Two charged anyons with statistics parameter 1/5 in a trap, between two solvable couplings

Two anyons in a plane gain the phase exp(iπα), α = 1/5, on exchange, and their wavefunction vanishes at contact. They have H = ½(p₁² + p₂² + r₁² + r₂²) + V in oscillator units, with V = 1/r at distance r. E is the lowest level with relative angular momentum α and an unexcited centre of mass.

Bounds are rounded outwards (lower ones down, upper ones up), and λ's fraction of the way between the solvable couplings is rounded down. Relative errors come from the printed numbers.

Write the state as f(r) times the free r^(1/5) exp(−r²/4). On f, H = 11/5 + K + V, and means ⟨…⟩ have the weight r^(7/5) exp(−r²/2). Here Krᵏ = k rᵏ − k(k + 2/5) rᵏ⁻². With V = λ/r and ε = E − 11/5, f = Σcₖrᵏ needs k(k + 2/5)cₖ = λcₖ₋₁ + (k − 2 − ε)cₖ₋₂, with c₀ = 1.

At λ = 0, f = 1 has ε = 0.

To end at degree 1 the series needs ε = 1, and then c₁ = (5/7)λ and c₂ = −5/24 + (25/168)λ². The largest zero of c₂, λ² = 7/5, λ ≈ 1.18322, gives the nodeless ground state f ≈ 1 + 0.8452r.

ε(λ) is concave, being a minimum of linear functions, and λ = 1 lies at least 0.84515 of the way from 0 to 1.18322, so ε ≥ 0.84515 ≥ 0.845. The two exact states, used as trial states, give the tangents 1 × 0.99967 ≤ 0.9997 and 1 − 0.18322 × 0.72632 ≤ 0.8670, whose slopes are their means of 1/r. The chord can be rescaled. Give the first problem 0.17 of the relative kinetic energy and 0.108 of the trap, and the second the rest. They use 1.18322(0.83³ × 0.892)^¼ ≈ 0.9999 of λ, so ε ≥ (6/5)√(0.17 × 0.108) + (11/5)√(0.83 × 0.892) − 6/5 ≥ 0.8555.

At λ = 1 itself, take ε = 0.714, the best from a scan, and stop at degree 1, working with exact coefficients and rounding only for display:
f ≈ 1 + (5/7)r
(K + V − 0.714)f ≈ 0.0002857 + 0.2043r.
Both are positive, so Barta gives ε ≥ 0.714.

⟨Krᵏ⟩ = 0 and ⟨r⟩ = μ = √2 Γ(17/10)/Γ(6/5) ≈ 1.399535 give ⟨r²⟩ = 12/5. So Barta's unrounded f has ⟨f²⟩ ≈ 4.2238, mean 0.714 + 0.150735 and variance 0.00103. The second level is 2 at λ = 0, and it rises with λ, so Temple subtracts 0.00103/(2 − 0.864735).

Against the estimate ε ≈ 0.86426030 from 14 powers:
method | ε | relative error
chord | ≥ 0.845 | 2.2%
rescaled chord | ≥ 0.8555 | 1.0%
series of degree 1 | ≥ 0.714 | 17%
Temple | ≥ 0.86382 | 0.051%
better tangent | ≤ 0.8670 | 0.32%
mean of Barta's f | ≤ 0.86474 | 0.056%
Hence 3.06382 ≤ E ≤ 3.06474.